Conditions for an energy difference from 2-RDM bounds: 10 electrons in 7 orbitals of nitrosyl fluoride with its N–F bond stretched to 2.50 Å

Nitrosyl fluoride (FNO, SMILES O=NF), with its N–F bond stretched from 1.49 to 2.50 Å. It lies in the xy plane. Bond lengths in Å: O–N 1.14. We keep 10 electrons in 7 localized RHF/cc-pVDZ orbitals, and freeze the other 14. Filled in the mean field: 1 = s(F), 2 = σ(N–F), 3 = πz(O–N), 4 = p(F), 5 = pz(F). Empty: 6 = πz*(O–N), 7 = σ*(O–N–F).

H = Σ h_pq E_pq + ½ Σ (pq|rs)(E_pq E_rs − δ_qr E_ps), where E_pq = a_p†a_q + b_p†b_q, and a and b annihilate up and down electrons. Our bounds are for this finite model, defined by these rounded integrals, with h_pq = h_qp, (pq|rs) = (qp|rs) = (rs|pq) and all others zero. Repulsion integrals under 2 were replaced by their mean field. All energies are in millihartree.
h11 = −6968, h22 = −5483, h33 = −3019, h44 = −6081, h55 = −6078, h66 = −2695, h77 = −3392, h12 = −110, h14 = 8, h17 = 28, h24 = 4, h27 = 1179, h35 = 7, h36 = 93, h56 = −138
(11|11) = 899, (11|22) = 725, (11|33) = 180, (11|44) = 855, (11|55) = 855, (11|66) = 193, (11|77) = 315, (22|22) = 663, (22|33) = 238, (22|44) = 678, (22|55) = 678, (22|66) = 260, (22|77) = 363, (33|33) = 633, (33|44) = 181, (33|55) = 181, (33|66) = 585, (33|77) = 483, (44|44) = 880, (44|55) = 792, (44|66) = 194, (44|77) = 305, (55|55) = 879, (55|66) = 194, (55|77) = 305, (66|66) = 628, (66|77) = 524, (77|77) = 541
(12|12) = 135, (14|14) = 172, (15|15) = 172, (17|17) = 30, (23|23) = 2, (24|24) = 35, (25|25) = 35, (26|26) = 4, (27|27) = 139, (36|36) = 181, (37|37) = 14, (45|45) = 43, (47|47) = 8, (56|56) = 2, (57|57) = 8, (67|67) = 22
(11|12) = −21, (11|17) = 10, (11|27) = −236, (11|35) = −2, (11|36) = −18, (11|56) = 28, (22|12) = 23, (22|17) = −10, (22|27) = −170, (22|36) = −31, (22|56) = 17, (33|12) = 16, (33|14) = −4, (33|17) = −11, (33|24) = −2, (33|27) = 113, (33|35) = −3, (33|36) = 72, (33|56) = −13, (44|12) = 2, (44|27) = −214, (44|35) = −2, (44|36) = −17, (44|56) = 25, (55|12) = 2, (55|27) = −213, (55|35) = −2, (55|36) = −18, (55|56) = 28, (66|12) = 18, (66|14) = −2, (66|17) = −13, (66|27) = 128, (66|36) = −34, (66|56) = −14, (77|12) = 19, (77|17) = −14, (77|27) = 82, (77|36) = −42, (77|56) = −6
(12|17) = −63, (12|27) = 3, (12|36) = −3, (14|24) = 8, (14|36) = −3, (14|47) = −4, (15|16) = 7, (15|25) = 8, (15|57) = −4, (17|27) = −4, (17|36) = 4, (23|26) = −2, (23|37) = 5, (23|67) = −3, (24|47) = −16, (25|57) = −16, (25|67) = −2, (26|37) = −3, (26|67) = 9, (27|36) = −17, (27|56) = −13, (35|36) = −6, (37|67) = −6, (45|46) = 2

Let Δ be the energy of the lowest doublet with 9 electrons less that of the lowest singlet with 10, which is an ionization energy within these orbitals. The difference of two lower bounds only estimates Δ. A rigorous window takes each lower bound against the other state's upper bound, so its width is the sum of the two gaps. Which conditions narrow it? The variational 2-RDM (two-electron reduced density matrix) lower bound, or bootstrap, is a semidefinite program. Its unknowns are the one- and two-body moments (expectation values), and it minimizes ⟨H⟩ under conditions that the true state meets. The moments that it finds, the minimizer, need not be those of any state. They can be taken real, and averaged over spin rotations and the changes of orbitals' signs that leave H unchanged. For an open shell, averaging over rotations makes the program smaller but the bound weaker. We start with the sum rules ⟨N⟩ = 10, ⟨E_pq N⟩ = 10⟨E_pq⟩ and ⟨S²⟩ = 0 for the singlet, or ⟨N⟩ = 9, ⟨E_pq N⟩ = 9⟨E_pq⟩ and ⟨S²⟩ = ¾ for the doublet, and with ⟨O†O⟩ ≥ 0 for every O that removes two electrons (the P condition), adds two (Q) or moves one (G). At each step we try further conditions, going on to larger ones, up to a limit, if none gains much. We shortlist them by their results, and from that list keep for both states the cheapest that narrows the window at least three quarters as much as the best. Where a cost differs between the states we give the larger.

For orbital 1, say, α1 = a1†a1, β1 = b1†b1, α1′ = 1 − α1, n1 = E11, m1 = 2 − n1, q1 = n1 − 1, S1 is its spin, and z1, s1 and d1 project on zero, single and double occupation. Numbers are computed in floating point unless they are called proved. Proved bounds are rounded outwards. Unproved energies and gains can be off by 1 in their last digit, as we round them so that they add up. Working uses the printed numbers, an expectation value given without working uses the unrounded moments, and a 0 may be a small number rounded.

The upper bounds come from trial states. Their main configurations are given as the number of electrons in each orbital, with their weights rounded down.
With 10 electrons, the lowest singlet eigenvector is at −31134.004, with 2222200 69.8%, 2122201 14.7%, 2022202 10.9%, 2202220 2.7%, 2102221 0.51%, 2002222 0.42%.
With 9 electrons, the lowest doublet eigenvector is at −30775.590, with 2222100 74.5%, 2122101 18.3%, 2202120 3.5%, 2022102 1.0%, 2212110 0.94%, 2102121 0.91%.
They put Δ at 358.414.

Step 1. P, Q and G leave gaps of 1.173 and 0.622. So the difference of the two lower bounds has an error of +0.551, and the window on Δ has width 1.795.

We look at the singlet. We show a few of the moments, rounded, in units of 10⁻⁴. We mostly pick ones that differ a lot from the trial state's, or that a test below depends on.
moment | meaning | trial state | minimizer
z3 | πz(O–N) empty | 368 | 383
S2·S3 | spin correlation of σ(N–F) and πz(O–N) | −5 | 14
S3·S7 | spin correlation of πz(O–N) and σ*(O–N–F) | −3 | −13
S6·S7 | spin correlation of πz*(O–N) and σ*(O–N–F) | −5 | 26
E72 | an electron from σ(N–F) to σ*(O–N–F) | 2788 | 2744
E32E76 | electrons from σ(N–F) to πz(O–N) and from πz*(O–N) to σ*(O–N–F) | 355 | 687
E72E63 | electrons from σ(N–F) to σ*(O–N–F) and from πz(O–N) to πz*(O–N) | 164 | 564
Against the trial state, the minimizer changes the terms of H that move no electrons by +2.87. Among the others, it saves most on moving an electron from σ(N–F) to σ*(O–N–F) (−2.31), then two electrons from σ(N–F) and πz(O–N) to πz*(O–N) and σ*(O–N–F) (−1.52).

To find the numbered tests, we scan thousands of simple inequalities at the minimizer, and pick a few that it breaks, favouring short ones with a large estimated gain.

Erdahl's T1 condition is ⟨O†O + OO†⟩ ≥ 0 for any sum O of products of three annihilators. The three-body terms cancel.
(1) This tests the amplitude for moving two electrons from σ(N–F) and πz*(O–N) to πz(O–N) and σ*(O–N–F) with the T1 operators u = a3b6a7, v = a3a6b7 and w = a2a6b6, writing (u,v) for ⟨u†v + vu†⟩.
(u,u) = ⟨α3β6α7 + α3′β6′α7′⟩ = ⟨½ m3 − ¼ m3n6 − ¼ m3n7 + ¼ n6n7 − ⅓ S3·S6 + ⅓ S3·S7 − ⅓ S6·S7⟩ = ½(773) − ¼(1541) − ¼(303) + ¼(333) − ⅓(−4) + ⅓(−13) − ⅓(26) ≈ −2.9, which is already impossible
(v,v) = ⟨α3α6β7 + α3′α6′β7′⟩ = ⟨½ m3 − ¼ m3n6 − ¼ m3n7 + ¼ n6n7 + ⅓ S3·S6 − ⅓ S3·S7 − ⅓ S6·S7⟩ = ½(773) − ¼(1541) − ¼(303) + ¼(333) + ⅓(−4) − ⅓(−13) − ⅓(26) ≈ 3.1
(w,w) = ⟨α2α6β6 + α2′α6′β6′⟩ = ⟨½ m2 + d6 − ½ m2n6⟩ = ½(3868) + 389 − ½(339) = 2153.5
(u,v) = ⟨−a6†b7†b6a7⟩ = ⟨⅔ S6·S7⟩ = ⅔(26) ≈ 17.3
(u,w) = ⟨−a3†a7†a6a2⟩ = ⟨−⅙ E32E76 + ⅙ E72E36⟩ = −⅙(687) + ⅙(−368) ≈ −176
(v,w) = ⟨a3†b7†b6a2⟩ = ⟨⅓ E32E76 + ⅙ E72E36⟩ = ⅓(687) + ⅙(−368) ≈ 168
For O = 7u − 6v + w, (O,O) = 49(−2.9) + 36(3.1) + 2153.5 − 84(17.3) + 14(−176) − 12(168) ≈ −3810, which is impossible. The trial state gives 1326.

(2) An odd number of electrons in σ*(O–N–F) leaves a net spin. With Y = n7 − 1 and T = 2 S3 + S7, Y + 2Tz is odd, so its square is at least 1, and averaging over rotations gives 3Y² + 4T² ≥ 3.
⟨Y²⟩ = ⟨1 − n7 + 2 d7⟩ = 10000 − 3905 + 2(1159) = 8413
⟨T²⟩ = ⟨3 s3 + ¾ s7 + 4 S3·S7⟩ = 3(7) + ¾(1587) + 4(−13) ≈ 1159
⟨3Y² + 4T² − 3⟩ = 3(8413) + 4(1159) − 30000 = −125, which is impossible. The trial state gives 125. Mixing in 125/250 ≈ 50% of the trial state would repair it, so alone it can close at most that much of the gap.

We look at the doublet.
moment | meaning | trial state | minimizer
q5 | excess electrons in pz(F) | −5 | 589
s5 | pz(F) singly occupied | 9991 | 9397
m3n6 | holes in πz(O–N) times electrons in πz*(O–N) | 1958 | 1976
m3n7 | holes in πz(O–N) times electrons in σ*(O–N–F) | 259 | 278
E72² | a pair from σ(N–F) to σ*(O–N–F) | 1882 | 1659
Against the trial state, the minimizer changes the terms of H that move no electrons by −2.76. Among the others, it saves most on moving a pair from σ(N–F) to σ*(O–N–F) (−3.09).

(3) An odd number of electrons in πz(O–N), πz*(O–N) and σ*(O–N–F) leaves a net spin. With Y = m3 − n6 − n7 + 1 and T = S3 + S6 + S7, Y + 2Tz is odd, so 3Y² + 4T² ≥ 3.
⟨Y²⟩ = ⟨1 + 3 m3 − n6 − n7 + 2 z3 + 2 d6 + 2 d7 − 2 m3n6 − 2 m3n7 + 2 n6n7⟩ = 10000 + 3(1061) − 1072 − 2167 + 2(462) + 2(462) + 2(97) − 2(1976) − 2(278) + 2(255) = 7988
⟨T²⟩ = ⟨¾ s3 + ¾ s6 + ¾ s7 + 2 S3·S6 + 2 S3·S7 + 2 S6·S7⟩ = ¾(138) + ¾(148) + ¾(1973) + 2(−103) + 2(7) + 2(−9) ≈ 1484
⟨3Y² + 4T² − 3⟩ = 3(7988) + 4(1484) − 30000 = −100, which is impossible. The trial state gives 32.

Braces limit O to some orbitals. Three sets in braces give the orbitals for each of O's three factors. We can ask that a few orbitals have a positive reduced density matrix, with only the electron numbers and spins that the other orbitals can complete. Its higher moments are new unknowns, shared with any other condition on those orbitals.
A condition's cost is its number of Lagrange multipliers: one for an equation or inequality, and r(r + 1)/2 for each spin block with r rows, which makes 3724 for P, Q and G. Its gain is the rise in the bound when we add it and solve again.
To search for good orbitals for a type of condition, we estimate the gains of many choices for one state, solve with up to three of the most promising, and list the best for that state. Other candidates may just take the orbitals of a numbered test. In all we solve with 13 conditions, and list 8.
condition | cost | singlet's gain | doublet's gain | error | width
(2) alone | 1 | 0.014 | 0.000 | +0.537 | 1.781
density matrix of {3,7} | 15 | 0.014 | 0.000 | +0.537 | 1.781
density matrix of {2,3} | 15 | 0.022 | 0.000 | +0.529 | 1.773
T1 on {6}{2,3}{6,7} | 24 | 0.142 | 0.049 | +0.458 | 1.604
T1 on {3,6,7} | 37 | 0.045 | 0.049 | +0.555 | 1.701
T1 on {3,6}{3,6}{2,4,7} | 84 | 0.448 | 0.163 | +0.266 | 1.184
density matrix of {3,6,7} | 104 | 0.545 | 0.106 | +0.112 | 1.144
T1 on {2,6,7}{3,6,7}{3,6,7} | 163 | 0.537 | 0.132 | +0.146 | 1.126
We keep T1 on {3,6}{3,6}{2,4,7}, and the gaps become 0.725 and 0.459.

Step 2. The singlet has the larger gap. The unit is now 10⁻⁵.
moment | meaning | trial state | minimizer
m2m3 | holes in σ(N–F) times holes in πz(O–N) | 2815 | 784
m2n6 | holes in σ(N–F) times electrons in πz*(O–N) | 3201 | 1143
m2n7 | holes in σ(N–F) times electrons in σ*(O–N–F) | 61339 | 61400
m3n6 | holes in πz(O–N) times electrons in πz*(O–N) | 14834 | 15118
E72 | an electron from σ(N–F) to σ*(O–N–F) | 27885 | 27449

T2 is like T1, but for products of a creator followed by two annihilators. The negative eigenvalues of the whole T1 matrix, over spin orbitals, add up to −1210 in those units, with most weight on products of the orbitals 367 (24%), 236 (13%), 356 (9%) and 366 (8%). Those of T2 add up to −9343, led by 6†36 (8%), 3†36 (7%), 2†36 (6%) and 7†27 (5%).

(4) This tests a diagonal element of T1 on πz(O–N) and πz*(O–N), with u = a3a6b6.
(u,u) = ⟨α3α6β6 + α3′α6′β6′⟩ = ⟨½ m3 + d6 − ½ m3n6⟩ = ½(7631) + 3714 − ½(15118) = −29.5, which is impossible. The trial state gives 5.9.

(5) X = n7 − m2, the electrons in σ(N–F) and σ*(O–N–F) less 2, takes integer values, so X² ≥ X.
⟨X⟩ = ⟨n7 − m2⟩ = 38837 − 38479 = 358
⟨X²⟩ = ⟨m2 + n7 + 2 z2 + 2 d7 − 2 m2n7⟩ = 38479 + 38837 + 2(11341) + 2(11512) − 2(61400) = 222
⟨½X(X − 1)⟩ = ½(222) − ½(358) = −68, which is impossible. The trial state gives 9.7.

T2′ extends T2 by letting each of its two squares add its own single annihilators, on any of the same orbitals, to O. Doublet or quartet limits O to that spin.
We solve with 14 conditions, and list 8.
condition | cost | singlet's gain | doublet's gain | error | width
T1 on {3,6} | 3 | 0.057 | 0.000 | +0.209 | 1.127
density matrix of {3,6} | 15 | 0.073 | 0.000 | +0.193 | 1.111
(5) for every choice of orbitals | 21 | 0.038 | 0.000 | +0.228 | 1.146
T1 on {3,6,7} | 37 | 0.064 | 0.001 | +0.203 | 1.119
T2 on {4,6} | 39 | 0.000 | 0.000 | +0.266 | 1.184
T1 on {3}{2,6,7}{2,6,7} | 51 | 0.078 | 0.000 | +0.188 | 1.106
T2′ on {5,6} | 81 | 0.000 | 0.000 | +0.266 | 1.184
quartet T2 on {3,5,6}†{2,6,7}{3,6,7} | 171 | 0.169 | 0.004 | +0.101 | 1.011
We keep quartet T2 on {3,5,6}†{2,6,7}{3,6,7}, and the gaps become 0.556 and 0.455.

Step 3. The singlet has the larger gap. The unit is now 10⁻⁴.
moment | meaning | trial state | minimizer
m2m3 | holes in σ(N–F) times holes in πz(O–N) | 281 | 56
m2n6 | holes in σ(N–F) times electrons in πz*(O–N) | 320 | 90
m2n7 | holes in σ(N–F) times electrons in σ*(O–N–F) | 6134 | 6140
m3n6 | holes in πz(O–N) times electrons in πz*(O–N) | 1483 | 1505
E72E63 | electrons from σ(N–F) to σ*(O–N–F) and from πz(O–N) to πz*(O–N) | 164 | 343

(6) This tests the amplitude for moving an electron from σ(N–F) to σ*(O–N–F) with the T1 operators u = a2b2a7, v = a2a7b7 and w = a2b3a6.
(u,u) = ⟨α2β2α7 + α2′β2′α7′⟩ = ⟨½ n7 + z2 − ½ m2n7⟩ = 5
(v,v) = ⟨α2α7β7 + α2′α7′β7′⟩ = ⟨½ m2 + d7 − ½ m2n7⟩ = 5
(w,w) = ⟨α2β3α6 + α2′β3′α6′⟩ = ⟨½ n6 + ¼ m2m3 − ¼ m2n6 − ¼ m3n6 − ⅓ S2·S3 + ⅓ S2·S6 − ⅓ S3·S6⟩ = 25
(u,v) = ⟨b7†b2α2′ − b7†b2α7⟩ = ⟨−½ E72n7 + ½ E72m2⟩ = 6
(u,w) = ⟨a7†b2†b3a6⟩ = ⟨⅓ E23E76 + ⅙ E73E26⟩ = 5
(v,w) = ⟨−a7†b7†b3a6⟩ = ⟨−½ E73E76⟩ = −6
For O = 2u − 2v − w, (O,O) = 4(5) + 4(5) + 25 − 8(6) − 4(5) + 4(−6) = −27, which is impossible. The trial state gives 18.4.

(7) X = m3 + m5 − n6, or 4 less the electrons in πz(O–N), pz(F) and πz*(O–N), takes integer values, so X² ≥ X.
⟨X⟩ = ⟨m3 + m5 − n6⟩ = 764 + 59 − 815 = 8
⟨X²⟩ = ⟨m3 + m5 + n6 + 2 z3 + 2 z5 + 2 d6 + 2 m3m5 − 2 m3n6 − 2 m5n6⟩ = 764 + 59 + 815 + 2(374) + 2(0) + 2(371) + 2(2) − 2(1505) − 2(61) = 0
⟨½X(X − 1)⟩ = ½(0) − ½(8) = −4, which is impossible. The trial state gives 0.6.

We solve with 21 conditions, and list 10.
condition | cost | singlet's gain | doublet's gain | error | width
(7) alone | 1 | 0.005 | 0.000 | +0.096 | 1.006
(6) with any coefficients | 6 | 0.016 | 0.000 | +0.085 | 0.995
density matrix of {1,2} | 15 | 0.000 | 0.000 | +0.101 | 1.011
T1 on {3,5,6} | 37 | 0.006 | 0.004 | +0.099 | 1.001
quartet T2 on {2,3,7} | 45 | 0.010 | 0.000 | +0.091 | 1.001
density matrix of {3,5,6} | 104 | 0.035 | 0.035 | +0.101 | 0.941
T1 on {2,3,6,7} | 220 | 0.026 | 0.023 | +0.098 | 0.962
density matrices of {2,3,6}, {2,3,7} and {3,6,7} | 312 | 0.248 | 0.078 | −0.069 | 0.685
quartet T2 on {3,6,7}†{2,3,5}{3,5,6,7} | 378 | 0.026 | 0.012 | +0.087 | 0.973
T2′ on {3,6,7}†{6,7}{3,6,7} | 510 | 0.013 | 0.000 | +0.088 | 0.998
We keep the density matrices of {2,3,6}, {2,3,7} and {3,6,7}, and the gaps become 0.308 and 0.377.

Step 4. The doublet has the larger gap.
moment | meaning | trial state | minimizer
m4 | holes in p(F) | 0 | 158
q5 | excess electrons in pz(F) | −5 | 184
s5 | pz(F) singly occupied | 9991 | 9803
E72² | a pair from σ(N–F) to σ*(O–N–F) | 1882 | 1747
E72E63 | electrons from σ(N–F) to σ*(O–N–F) and from πz(O–N) to πz*(O–N) | 1010 | 1136

We solve with 29 conditions, and list 11. From a long list like this one we also drop some at random, but never the best of all for that state.
condition | cost | singlet's gain | doublet's gain | error | width
density matrix of {3,5,6} | 104 | 0.007 | 0.069 | −0.007 | 0.609
T1 on {3,5,6,7} | 220 | 0.000 | 0.035 | −0.034 | 0.650
quartet T2 on {2,3,5,6,7}†{3,6,7}{5,6,7} | 465 | 0.012 | 0.023 | −0.058 | 0.650
T2′ on {3,5,6}†{3,6}{3,5,6} | 510 | 0.000 | 0.034 | −0.035 | 0.651
T1 on {3,6}{3,5,6}{1,2,3,6,7} | 520 | 0.037 | 0.105 | −0.001 | 0.543
T2′ on {3,5,6} | 606 | 0.000 | 0.034 | −0.035 | 0.651
quartet T2 on {2,3,6,7}†{3,5,6,7}{4,5,6,7} | 820 | 0.006 | 0.023 | −0.052 | 0.656
T1 on {2,3,5,6,7} | 875 | 0.044 | 0.102 | −0.011 | 0.539
T1 on {2,3,6}{3,6,7}{1,2,5,6,7} | 1312 | 0.050 | 0.138 | +0.019 | 0.497
T2 on {2,3,5,7}†{3,5,6}{3,6,7} | 1896 | 0.012 | 0.020 | −0.061 | 0.653
T1 on {1,2,3,5,6,7} | 2695 | 0.062 | 0.142 | +0.011 | 0.481
We keep T1 on {2,3,6}{3,6,7}{1,2,5,6,7}, and the gaps become 0.258 and 0.239.

Step 5. The singlet has the larger gap.
moment | meaning | trial state | minimizer
m5 | holes in pz(F) | 49 | 56
S2·S7 | spin correlation of σ(N–F) and σ*(O–N–F) | −1162 | −1169
S5·S6 | spin correlation of pz(F) and πz*(O–N) | −37 | −41
E72 | an electron from σ(N–F) to σ*(O–N–F) | 2788 | 2772
E72E63 | electrons from σ(N–F) to σ*(O–N–F) and from πz(O–N) to πz*(O–N) | 164 | 249

We solve with 10 conditions, and list 5.
condition | cost | singlet's gain | doublet's gain | error | width
quartet T2 on {1,2,3,5,6,7}†{3,6,7}{5,6,7} | 666 | 0.004 | 0.001 | +0.016 | 0.492
density matrix of {2,3,6,7} | 847 | 0.212 | 0.069 | −0.124 | 0.216
T2 on {2,3,6,7} | 2380 | 0.105 | 0.000 | −0.086 | 0.392
T1 on {1,3,5,7}{1,2,3,6,7}{2,3,5,6,7} | 2556 | 0.010 | 0.003 | +0.012 | 0.484
T1 on {2,3,4,5,6,7} | 2695 | 0.002 | 0.005 | +0.022 | 0.490
We keep the density matrix of {2,3,6,7}, and the gaps become 0.046 and 0.170. The window is narrower, but the two errors cancel less well than before.

Step 6. The doublet has the larger gap. The unit is now 10⁻⁵.
moment | meaning | trial state | minimizer
q5 | excess electrons in pz(F) | −45 | 2733
s5 | pz(F) singly occupied | 99911 | 97139
m3q5 | holes in πz(O–N) times excess electrons in pz(F) | 29 | 2685
m4q5 | holes in p(F) times excess electrons in pz(F) | 0 | 2628
E72² | a pair from σ(N–F) to σ*(O–N–F) | 18815 | 18252

(8) An odd number of electrons in πz(O–N), p(F), pz(F) and πz*(O–N) leaves a net spin. With Y = m3 + m4 − q5 − n6 and T = S3 − S4 + S5 + S6, Y + 2Tz is odd, so 3Y² + 4T² ≥ 3.
⟨Y²⟩ = ⟨1 + m3 + m4 + n6 + 2 z3 + 2 z4 − s5 + 2 d6 + 2 m3m4 − 2 m3q5 − 2 m3n6 − 2 m4q5 − 2 m4n6 + 2 q5n6⟩ = 211
⟨T²⟩ = ⟨¾ s3 + ¾ s4 + ¾ s5 + ¾ s6 − 2 S3·S4 + 2 S3·S5 + 2 S3·S6 − 2 S4·S5 − 2 S4·S6 + 2 S5·S6⟩ = 74771
⟨3Y² + 4T² − 3⟩ = 3(211) + 4(74771) − 300000 = −283, which is impossible. The trial state gives 265. So alone it can close at most 283/548 ≈ 52% of the gap.

We solve with 17 conditions, and list 9.
condition | cost | singlet's gain | doublet's gain | error | width
(8) alone | 1 | 0.000 | 0.001 | −0.123 | 0.215
T2 on {3,5,6}†{3,6}{3,5,6} | 345 | 0.000 | 0.011 | −0.113 | 0.205
T1 on {3,6}{2,3,4}{5,6,7} | 543 | 0.000 | 0.006 | −0.118 | 0.210
T2′ on {3,5,6} | 606 | 0.000 | 0.013 | −0.111 | 0.203
density matrix of {3,4,5,6} | 847 | 0.005 | 0.025 | −0.104 | 0.186
T2 on {3,4,5,6} | 2380 | 0.000 | 0.014 | −0.110 | 0.202
T1 on {2,3,4,5,6,7} | 2695 | 0.000 | 0.007 | −0.117 | 0.209
T2′ on {3,5,6,7} | 2928 | 0.001 | 0.016 | −0.109 | 0.199
all of T1 | 6958 | 0.004 | 0.014 | −0.114 | 0.198
We keep the density matrix of {3,4,5,6}, and the gaps become 0.041 and 0.145.

For comparison, P, Q and G would leave 0.452 and 0.262 with all of T1 at a cost of 6958, or 0.040 and 0.021 with all of T2′ at a cost of 74781.

For the member of the multiplet with Sz = S, which S₊ annihilates, instead of the average over rotations, P, Q and G alone would cost 10675 and leave an energy gap of 0.367 for the doublet.

For the conditions that we kept, the Lagrange multipliers write H as a constant plus terms with nonnegative expectation values (a sum-of-squares certificate, too long to print). Rounding them and the trial states, checking in exact arithmetic and rounding the result outwards proves −31134.046 ≤ E(singlet) ≤ −31134.004 and −30775.736 ≤ E(doublet) ≤ −30775.590.
So 358.268 ≤ Δ ≤ 358.456.